The valence s population of Se in NSe⁺ from energy bounds alone

NSe⁺ has a bond of 1.58 Å, with z pointing from N to Se. Ĥ is the Coulomb Hamiltonian of 10 electrons (30 more are frozen) in 8 orbitals: 8σ² 9σ² 10σ² 4π⁴ of Hartree–Fock (RHF) in cc-pVTZ, and the 3 virtual combinations closest to the STO-3G space. Its rounded integrals define a finite-basis problem, not the continuum one. Energies are in mEh, with totals counted from E(RHF) = −2453.940 Eh. The Fock levels are 8σ −1512 (60% on N), 9σ −1079 (63% on Se), 10σ −835 (64% on N), 4π −776 (55% on Se), 5π −227 (55% on N) and 11σ 112 (61% on Se). Percentages are uncertified weights of orbitals on atoms and, below, of vectors in excitations i → a of the RHF determinant (only the largest are listed).

ψ is the lowest of 328 ¹A₁ states (in C₂v), and A is the valence s population of Se, the number of electrons in that atomic orbital. Operators are projected on these states. Atomic orbitals are the valence STO-3G functions, projected on the active orbitals and Löwdin-orthogonalized. Enclose ⟨A⟩ in ψ from the concavity of the lowest energy of Ĥ + λA, using a sharp floor under the second level and these trial states, found anew at each λ in fixed orbitals: configuration interaction truncated by excitation rank. Bounds are rounded outwards. Widths are taken from the printed bounds; other table entries, intermediate steps and diagnostics use unrounded values.

As exceptions, the worked example's bounds on ⟨A⟩, its δ, each λ* and ratios quoted in the text come from the printed numbers. The Ritz bound U is rounded up, and Temple's L down.

Shell by shell, RHF gives 2×0.3101 (8σ) + 2×0.5240 (9σ) + 2×0.0757 (10σ) ≈ 1.820. A's spectrum lies between A₋ = 0 and A₊ = 2. With ψ as a trial state, the lowest ¹A₁ level of Ĥ + λ(A − 1.82) obeys E₀(λ) ≤ E₀(0) + λ(⟨A⟩ − 1.82). So ⟨A⟩ is enclosed by a Ritz bound U ≥ E₀(0) and Temple's L = E − σ²/(β − E) ≤ E₀(±λ), where E and σ are a trial state's mean energy and spread. β is the second level (at λ = 0, 93% 4π → 5π) rounded down, and is proved by an untimed Cholesky factorization after lifting the lowest state. λ is in mEh.

CISDTQ (251 functions) has U = −149.51. At λ = 200, L = −155.433 − 46.351²/(97 + 155.433) ≈ −163.95, so ⟨A⟩ ≥ 1.82 + (−163.95 + 149.51)/200 ≈ 1.74. At λ = −200, L = −156.361 − 43.356²/(92 + 156.361) ≈ −163.93, so ⟨A⟩ ≤ 1.82 + (−149.51 + 163.93)/200 ≈ 1.90.
λ | E | σ | β | L | ⟨A⟩
−1000 | −239.75 | 58.5 | 3 | −253.83 | ≤ 1.93
−500 | −180.40 | 47.5 | 66 | −189.57 | ≤ 1.91
−200 | −156.36 | 43.4 | 92 | −163.93 | ≤ 1.90
−100 | −151.72 | 42.9 | 98 | −159.10 | ≤ 1.92
0 | −149.52 | 43.2 | 101 | −156.97 | –
100 | −150.44 | 44.3 | 101 | −158.25 | ≥ 1.73
200 | −155.43 | 46.4 | 97 | −163.95 | ≥ 1.74
500 | −210.46 | 59.1 | 36 | −224.63 | ≥ 1.66
1000 | −626.73 | 135 | −621 | −3810.95 | ≥ −1.85

Summed over excited states, the uncertified curvature −E₀″(0) is χ = 2×0.111²/755 (26% 4π² → 5π²) + 2×0.252²/837 (55% 9σ → 11σ) + 2×0.0955²/1295 (19% 8σ → 11σ) + 2×0.0855²/1559 (13% 9σ 10σ → 11σ²) + … ≈ 0.000314. If the uncertainty δ = U − L(0) = 7.46 and χ stayed constant, ±λ would give a width of 2δ/λ + χλ, which is least, 0.14, at λ* = √(14.92/0.000314) ≈ 220. Of the actual 0.16, rounding aside, about 50% comes from the errors of L, 45% from curvature and the rest from the error of U.

For each trial space, trying round λ in a range set by λ*, the excitation gap and A's spread, and with the width in units of 0.00811, the distance from RHF's 1.81952 to the uncertified true 1.82763:
trial | dimension | ms each | δ | λ* | best λ tried | lower | upper | width
RHF | 1 | <0.1 | 2100 | 3700 | 200, −500 | A₋ | A₊ | 250
CISD | 44 | 0.6 | 150 | 980 | 500, −1000 | 1.25 | A₊ | 92
CISDT | 127 | 2 | 130 | 910 | 500, −1000 | 1.46 | A₊ | 67
CISDTQ | 251 | 5 | 7.5 | 220 | ±200 | 1.74 | 1.90 | 20
CISDTQ5 | 309 | 9 | 3.9 | 160 | 100, −200 | 1.77 | 1.88 | 14

From CISDTQ to CISDTQ5, δ shrinks 1.9-fold and the width 1.5-fold. Of the uncertified shift, 0.00811, changes of occupation (chiefly 9σ −0.013, 10σ −0.031, 4π −0.205, 5π +0.223 and 11σ +0.038) supply −0.00955. The other 0.01766 is off-diagonal, A_pq times the density matrix, with its largest terms from 9σ–11σ (2×0.217×0.0289 ≈ 0.013), 10σ–11σ (2×0.0826×(−0.0362) ≈ −0.0060) and 8σ–11σ (2×0.167×0.0125 ≈ 0.0042).

Varying N–Se, with new orbitals but λ kept near its best value above, CISDTQ5 gives:
N–Se | RHF value | β − U | δ | λ | lower | upper
1.40 Å | 1.7299 | 317 | 1.3 | ±100 | 1.704 | 1.772
1.58 Å | 1.8195 | 251 | 3.9 | 100, −200 | 1.77 | 1.88
1.80 Å | 1.895 | 190 | 11 | 200, −500 | 1.82 | 1.97
2.10 Å | 1.9581 | 142 | 18 | 200, −1000 | 1.84 | 2.01
2.50 Å | 1.9973 | 114 | 2.3 | 200, −500 | 1.965 | 1.999